Stark shift of FTeCl at 3 kV/cm

Treat FTeCl as a rigid rotor with principal axes a, b and c, ignoring nuclear spin. Its calculated dipole (B3LYP/def2-TZVPPD) is 0.72 D along the a axis and 2.3 D along the b axis. With no angular momentum about the field, a state is a function of the field's direction n = (x, y, z) in the frame (a, b, c). In GHz, with its rounded rotational constants, a coupling of 0.5034 per D·kV/cm and L = −i n×∇ on the unit sphere,

H = 9.02 L_x² + 3.05 L_y² + 2.28 L_z² − 1.09x − 3.47y.

Bound its lowest eigenvalue E, and how well 3 kV/cm orients the dipole. All claims are about this model, not about experiment.

Bounds, including derived ones and any figure marked "at least", are rounded outwards (lower ones down, upper ones up), and the field term's minimum is rounded down. Gaps and percentages come from the printed bounds.

The field term alone gives E ≥ −3.63717. To use the kinetic energy, take Barta's bound E ≥ min Hψ/ψ with ψ = exp(k·n). The linear part of this local energy is (5.33k_x − 1.09)x + (11.3k_y − 3.47)y, when k_z = 0, and the rest is −9.02(n×k)_x² − 3.05(n×k)_y² − 2.28(n×k)_z². Cancelling the linear part, with k ≈ (0.205, 0.307, 0), proves E ≥ −0.979. The better choice k = (0.16, 0.26, 0) has

Hψ/ψ ≈ −0.2372x − 0.532y − 0.1541x² + 0.1897xy − 0.0584y² − 0.6878z².

Add 0.688(x² + y² + z² − 1), which is zero, and complete the squares:

0.5339(x + 0.1777y − 0.2222)² + 0.6128(y − 0.3997)² + 0.000168z² − 0.8122.

Done in exact fractions, this gives E ≥ −0.813.

From above, k = (0.19, 0.3, 0) has |⟨n⟩| = coth 2|k| − 1/(2|k|) = 0.229140, with |k| = 0.355106, and energy (0.229140/0.355106)(2.665·0.19² + 5.65·0.3² − 1.09·0.19 − 3.47·0.3). Hence E ≤ −0.4151.

For a convergent ladder, keep the spherical harmonics up to J, and within the rest replace the field term by its minimum, about −3.63717. That lowers H and leaves only shell J + 1 coupled; higher shells lie above 2.28(J + 2)(J + 3) − 3.63717. At J = 0 the coupled levels solve E = −1.09²/[3(1.693 − E)] − 3.47²/[3(7.663 − E)], the rest of shell 1 lies at 8.433, and the bound is the least of all these.

J | lower | Ritz (upper) | gap/|E| | time
0 | −0.66 | 0 | 158% | 6 ms
1 | −0.4178 | −0.4116 | 1.5% | 6 ms
2 | −0.416827 | −0.416808 | 0.0046% | 5 ms
3 | −0.41682455 | −0.41682452 | 7.2×10⁻⁶% | 5 ms

So the exponentials miss E by 95% from below and 0.41% from above, and the ladder passes them at J = 0 and J = 2. Second-order perturbation theory, −(1.09²/5.33 + 3.47²/11.3)/3 = −0.4295, is too low by at least 0.012. Harmonic libration about the field, with quanta 4.073 and 7.856, gives half their sum less 3.63717, or 2.3273, too high by at least 2.7. Taken alone, the dipole along a gives [−0.073561, −0.073560] and the dipole along b gives [−0.34795, −0.34794]; their sum is too low by at least 0.0046.

E is concave in the field, and its slope against the relative field is −√(1.09² + 3.47²)⟨cos⟩, for the angle between dipole and field. At 2.97 and 3.03 kV/cm it is at least −0.408761 and −0.424961, against at most −0.416824 midway. So (−0.408761 + 0.416824)/0.01 ≤ √(1.09² + 3.47²)⟨cos⟩ ≤ (−0.416824 + 0.424961)/0.01, and for FTeCl ⟨cos⟩ lies in [0.2216, 0.2238]. The last Ritz state has ⟨n⟩ = (0.125, 0.194, 0), uncertified, for a dipole along (0.3, 0.954, 0). The next eigenvalue of this H, 5.33 above E without a field, lies in [5.215633, 5.215636] by the last row's matrices, which is 5.63245 to 5.63247 above it.

Gaps and ratios use the printed bounds unless stated. Intermediate decimals and uncertified values are each rounded from full precision, but the libration estimate uses the printed ones. The comparisons with E use the table's best bounds, which are tighter than the worked exponentials'.